Hydrogen in a lens-shaped cavity and an electric field

Hard paraboloids keep an electron to r + z < 2 and r − z < 6, with H = −½∇² − 1/r + 0.2z, in atomic units. Enclose E, the lowest level with L_z = 0, in the 3D continuum.

Bounds are rounded outwards (lower ones down, upper ones up), as are the least and greatest ratios before they are added. Gaps come from the printed numbers.

The cavity runs from z = −3 to 1, so the free atom gives E ≥ −0.5 − 0.6.

With ξ = r + z, η = r − z and ψ = f(ξ)g(η), r(H − ε)ψ/ψ = α(ξ) + β(η) − 1, where
  αf = −ξf″ − f′ + (0.05ξ² − ½εξ)f,
  βg = −ηg″ − g′ + (−0.05η² − ½εη)g.
For positive f and g that vanish at the wall, min α + min β ≥ 1 proves E ≥ ε, and max α + max β ≤ 1 proves E ≤ ε, since (H − ε)ψ/ψ then has one sign (Barta). Put ξ = 2t in f and η = 6t in g, with derivatives in t from now on. When a quotient's numerator and denominator are expanded in t^j(1 − t)^(n − j), it is a weighted mean of the ratios of their coefficients.

At ε = −0.23:
  αf = −½t f″ − 0.5f′ + (0.23t + 0.2t²)f, and a finite α needs f″(1) = −f′(1),
  f = (1 − t)(24 − 13t + 3t²) = 24 − 37t + 16t² − 3t³,
  α = (18.5 − 7.98t + 1.81t² − 1.91t³ + 0.6t⁴)/(24 − 13t + 3t²),
  with ratios 18.5/24 ≈ 0.77083, 66.02/83 ≈ 0.79542, 88.87/108 ≈ 0.82287, 51.77/63 ≈ 0.82175, 11.02/14 ≈ 0.78714.
  3βg = −0.5t g″ − 0.5g′ + (2.07t − 5.4t²)g, and a finite β needs g″(1) = −g′(1),
  g = (1 − t)(20 − 8t + 18t² − 9t³ − 5t⁴ + 2t⁵) = 20 − 28t + 26t² − 27t³ + 4t⁴ + 7t⁵ − 2t⁶,
  β = (14 + 3.4t − 41.06t² + 131.96t³ − 151.83t⁴ + 38.25t⁵ + 31.14t⁶ − 10.8t⁷)/[3(20 − 8t + 18t² − 9t³ − 5t⁴ + 2t⁵)],
  with ratios 14/60 ≈ 0.23333, 101.4/396 ≈ 0.25606, 273.34/1170 ≈ 0.23362, 467.66/1983 ≈ 0.23583, 523.41/2037 ≈ 0.25695, 308.92/1239 ≈ 0.24933, 93.09/405 ≈ 0.22985, 15.06/54 ≈ 0.27889.
Since 0.7708 + 0.2298 > 1, E ≥ −0.23.

At ε = −0.17:
  αf = −½t f″ − 0.5f′ + (0.17t + 0.2t²)f,
  f = (1 − t)(7 − 4t + t²) = 7 − 11t + 5t² − t³,
  α = (5.5 − 3.31t + 0.72t² − 0.63t³ + 0.2t⁴)/(7 − 4t + t²),
  with ratios 5.5/7 ≈ 0.7857, 18.69/24 ≈ 0.7788, 23.79/31 ≈ 0.7674, 12.88/18 ≈ 0.7156, 2.48/4 ≈ 0.6200.
  3βg = −0.5t g″ − 0.5g′ + (1.53t − 5.4t²)g,
  g = (1 − t)(8 − 2t + 8t² − 6t³ + t⁴ − 2t⁵ + t⁶) = 8 − 10t + 10t² − 14t³ + 7t⁴ − 3t⁵ + 3t⁶ − t⁷,
  β = (5 − 2.76t + 1.74t² + 15.04t³ − 22.88t⁴ + 9.43t⁵ − 8.46t⁶ + 12.33t⁷ − 5.4t⁸)/[3(8 − 2t + 8t² − 6t³ + t⁴ − 2t⁵ + t⁶)],
  with ratios 5/24 ≈ 0.2083, 37.24/186 ≈ 0.2002, 122.42/654 ≈ 0.1872, 247.52/1344 ≈ 0.1842, 331.82/1743 ≈ 0.1904, 286.51/1440 ≈ 0.1990, 141.09/729 ≈ 0.1935, 38.5/204 ≈ 0.1887, 4.04/24 ≈ 0.1683.
Since 0.786 + 0.209 < 1, E ≤ −0.17.

Polynomials fitted to flatten α and β do better, and are checked exactly. Numerical solutions guide the fits and each ε. The ranges are taken at ε ≈ E, and gaps are relative to the free level's binding 1/2. Degree 2 gave no enclosure.
degree | range of α | range of β | lower | upper | relative gap | seconds
3 | 0.031 | 0.58 | −0.65 | 0.01 | 1.3 | 0.1
4 | 0.0021 | 0.051 | −0.225 | −0.163 | 0.12 | 0.2
6 | 2.2e-5 | 0.0049 | −0.2019 | −0.1966 | 0.011 | 0.1
8 | 7.8e-8 | 8.4e-5 | −0.199134 | −0.199044 | 1.8e-4 | 0.2
11 | 4.8e-12 | 1.7e-7 | −0.19908895 | −0.19908876 | 3.8e-7 | 0.2
α and β approach the separation constants 0.7812 and 0.2188 (uncertified).

Varying the coefficient of z:
coefficient of z | lower | upper
−0.2 | 0.08391 | 0.08392
0 | −0.04199 | −0.04198
0.2 | −0.19909 | −0.19908
0.4 | −0.39240 | −0.39239
E is concave in that coefficient, so at 0.2 the chords give −0.97 ≤ ⟨z⟩ ≤ −0.78.